The transverse-field Ising model on a polyhedron of 4 triangles and 4 quadrilaterals, at Γ = 1

With Pauli matrices on 8 sites, H = C − Γ Σ Xᵢ and C = Σ J ZᵢZⱼ over 14 bonds:
J = 1 on 1–2, 1–6, 1–7, 2–3, 2–8, 3–4, 3–6, 4–5, 4–8, 5–6, 5–8, 6–7, 6–8, 7–8
Bound the lowest energy E₀.

Bounds are rounded outwards (lower ones down, upper ones up), and the values g(b) are rounded down before they are summed. Errors come from the printed bounds.

C is least, −10, in 2 configurations, such as {2,4,6,7} down, which frustrates 5–8, 6–7. So −10 − 8×1 = −18 ≤ E₀ ≤ −10. Give each site half of its bonds' energy, of size at most ½Σ|J|. Xᵢ anticommutes with that, so E₀ ≥ −6×√(1² + 1.5²) − 2×√(1² + 2.5²) ≥ −16.202. That ignores frustration. Sharing out only 0.6C, and bounding the rest by C's minimum, E₀ ≥ −0.4×10 − 6×√(1² + 0.9²) − 2×√(1² + 1.5²) ≥ −15.678.

No off-diagonal element is positive, so E₀ ≥ min Hψ/ψ over configurations, for any ψ > 0 (Barta). Take ψ = r^(C/2) with r = 0.712. If flipping site i raises C by 2bᵢ, then Hψ/ψ = Σ g(bᵢ) with g(b) = −b/2 − 0.712ᵇ, which is at least −2.683 at b = 5, −1.861 at 3, −1.212 at 1, −0.905 at −1, −1.271 at −3, −2.966 at −5. The worst configuration at each value of C:
C | configurations | down spins of the worst | Hψ/ψ
−10 | 2 | {2,4,6,7} | 6g(3) + 2g(1) ≥ −13.59
−8 | 4 | {2,4,6} | g(5) + 3g(3) + 3g(1) + g(−1) ≥ −12.807
−6 | 12 | {2,4,5,6} | 4g(3) + 2g(1) + 2g(−1) ≥ −11.678
−4 | 32 | {1,3,5} | 3g(3) + 3g(1) + g(−1) + g(−3) ≥ −11.395
−2 | 50 | {2,6} | g(5) + g(3) + 2g(1) + 3g(−1) + g(−3) ≥ −10.954
0 | 64 | {2,4,5} | g(3) + 4g(1) + g(−1) + 2g(−3) ≥ −10.156
2 | 52 | {1,3} | 2g(3) + g(1) + 3g(−1) + g(−3) + g(−5) ≥ −11.886
4 | 16 | {6} | g(5) + 4g(−1) + 3g(−3) ≥ −10.116
6 | 10 | {1,2} | 2g(1) + 2g(−1) + 4g(−3) ≥ −9.318
8 | 12 | {1} | g(3) + 2g(−1) + 4g(−3) + g(−5) ≥ −11.721
14 | 2 | {} | 6g(−3) + 2g(−5) ≥ −13.558
So Barta's bound is E₀ ≥ −13.59.

The eigenvector certifies −11.97414 ≤ E₀ ≤ −11.97413. It has mean X ≈ 0.50, and weight ≈ 0.53 on the 2 minima of C. Optimized Barta and Rayleigh bounds, with sizes counted after symmetry, and errors from that upper end relative to the 1.97413 that it gains below −10:
  log ψ ∝ C (1 parameter): −13.588 (82%) and −11.633 (17%)
  a weight per bond (8 parameters): −12.677 (36%) and −11.819 (7.9%)
  + ZᵢZⱼ at distance 2 (15 parameters): −12.162 (9.5%) and −11.933 (2.1%)
  + all ZᵢZⱼ (16 parameters): −12.136 (8.2%) and −11.938 (1.8%)
  + any function of each bᵢ (22 parameters): −12.041 (3.4%) and −11.960 (0.72%)
Minimizing ⟨H⟩ subject only to ⟨O†O⟩ ≥ 0 needs no enumeration. It gives −12.333 (18%; 52 moments) with O spanned by 1 and single Paulis, −12.333 (18%; 118 moments) with bond ZZ too and −11.995 (1.1%; 701 moments, 0.5 s) with all bond strings.

The two simple lower bounds at other fields, each retuned, with wC shared out among the sites and the rest bounded by C's minimum:
Γ | w | anticommutation ≥ | r | Barta ≥ | E₀ ≤
0.25 | 0.15 | −11.42 | 0.52 | −10.48 | −10.12
3 | 1 | −27.94 | 0.862 | −26.72 | −25.11
10 | 1 | −81.29 | 0.9526 | −80.92 | −80.33